The scattering length of the potential r e^(−r) − r e^(−2r) in the s wave, bounded by its Born series

In the continuum in three dimensions, H = −∇² + g v(r) (ħ = 1, mass ½), with v(r) = r e^(−r) − r e^(−2r). At zero energy and ℓ = 0 the radial function R approaches 1 − a/r. How tightly do N Born terms confine a at g = −0.69 and g = 20, and what changes with v multiplied by e^(−r)?

Bounds are rounded outwards (lower ones down, upper ones up), as is the limit on the eigenvalues x, but coefficients in formulas go to the nearest. Percentages, except shares of μ, come from the printed numbers.

Expand r R = Σ(−g)ⁿfₙ from the free solution f₀ = r. Later orders are bounded and solve −fₙ₊₁″ = v fₙ with fₙ₊₁(0) = 0. Then a = m₀g − m₁g² + m₂g³ − …, with mₙ = fₙ₊₁(∞).

v f₀ = r²e^(−r) − r²e^(−2r)
f₁ = 45/8 − (6 + 4r + r²)e^(−r) + (3/8 + r/2 + r²/4)e^(−2r)
m₀ = 45/8 = 5.625
v f₁ = 45r e^(−r)/8 − (93r/8 + 4r² + r³)e^(−2r) + (51r/8 + 9r²/2 + 5r³/4)e^(−3r) − (3r/8 + r²/2 + r³/4)e^(−4r)
f₂ = 290033/41472 − (45/4 + 45r/8)e^(−r) + (165/32 + 193r/32 + 7r²/4 + r³/4)e^(−2r) − (301/324 + 119r/72 + 7r²/9 + 5r³/36)e^(−3r) + (15/512 + 37r/512 + 7r²/128 + r³/64)e^(−4r)
m₁ = 290033/41472 ≈ 6.993465
m₂ ≈ 9.207147, m₃ ≈ 12.19880, m₄ ≈ 16.17621, m₅ ≈ 21.45302, m₆ ≈ 28.45165

These are moments of a positive measure μ on the eigenvalues x of the Birman–Schwinger kernel K = √v (−∇²)⁻¹ √v, and a = ∫ g dμ/(1 + gx). Here Tr K = 7/4 = 1.75 and Tr K² = 12467/6912 ≈ 1.8037, which exceeds each x², so 0 < x < 1/0.74. For g > −0.74, Jensen's inequality for dμ shows that (45g/8)/(1 + 290033g/233280) is below a for repulsion and above it for attraction. For x dμ it gives a ≤ 45g/8 − (290033g²/41472)/(1 + 1.31654g). For (1 − 0.74x)dμ, whose mean is (m₁ − 0.74m₂)/(m₀ − 0.74m₁) ≈ 0.400539, it gives a ≥ 0.639333g/(1 + 0.400539g) + 4.98567g/(1 + 50g/37). With m₀m₂ − m₁² ≈ 2.8816, m₀m₃ − m₁m₂ ≈ 4.2284 and m₁m₃ − m₂² ≈ 0.54031, the two-point Gauss rule sharpens the first formula to (45g/8 + 1.26036g²)/(1 + 1.46735g + 0.187500g²). Decimals are shown rounded, while these formulas, the Born sums and the bounds use unrounded ones. The tables use such rules for N moments, fixing nodes at the ends of the range as needed (Radau, Lobatto), and gaps are relative to a as found by direct integration.

At g = −0.69 the sector has no bound state, since 0.69 < 0.74:
N | Born sum | lower | upper | gap
1 | −3.881 | −57.5 | −3.8 | 125%
2 | −7.211 | −53.2 | −27.3 | 61%
3 | −10.24 | −51.6 | −40.2 | 27%
4 | −13.00 | −49.4 | −42.723 | 16%
5 | −15.53 | −43.67 | −42.7975 | 2.0%
6 | −17.85 | −42.839 | −42.800410 | 0.090%
7 | −19.96 | −42.80102 | −42.80045180 | 0.0013%
Direct integration (uncertified) gives −42.80045261, so the four-term sum misses by 70% and the Gauss rule by 0.18%.

At g = 20 the series diverges, its radius being below m₀/m₁ ≈ 0.8043:
N | Born sum | lower | upper | gap
1 | 112.5 | 4.01 | 113 | 1750%
2 | −2685 | 4.34 | 12.69 | 134%
3 | 70970 | 4.97 | 10.15 | 83%
4 | −1881000 | 5.85 | 9.38 | 57%
5 | 4.988×10⁷ | 5.88 | 6.52 | 10%
6 | −1.323×10⁹ | 6.200 | 6.50 | 4.8%
7 | 3.510×10¹⁰ | 6.202 | 6.255 | 0.85%
Direct integration (uncertified) gives 6.240, so the upper bound has 89% of the slack at N = 4.

With v multiplied by e^(−r):
v f₀ = r²e^(−2r) − r²e^(−3r)
f₁ = 65/216 − (3/8 + r/2 + r²/4)e^(−2r) + (2/27 + 4r/27 + r²/9)e^(−3r)
m₀ = 65/216 ≈ 0.3009259
m₁ ≈ 0.03810986, m₂ ≈ 0.005090442, m₃ ≈ 0.0006838561
Now Tr K = 19/108 ≈ 0.17593, so 0 < x < 1/5.6. For g > −5.6, 0.227030g/(1 + 0.109740g) + 0.0738958g/(1 + 5g/28) ≤ a ≤ 65g/216 − 0.0381099g²/(1 + 0.133573g). At g = −0.69 that is −0.227638 ≤ a ≤ −0.2276250, around the integrated −0.2276261098, a gap of 0.0057% instead of 27%. The Gauss rule (65g/216 + 0.00654179g²)/(1 + 0.148381g + 0.00187532g²) gives a ≤ −0.2276261072. Numerically, the largest x is 1/7.437 instead of 1/0.7540, and its share of μ 93% again.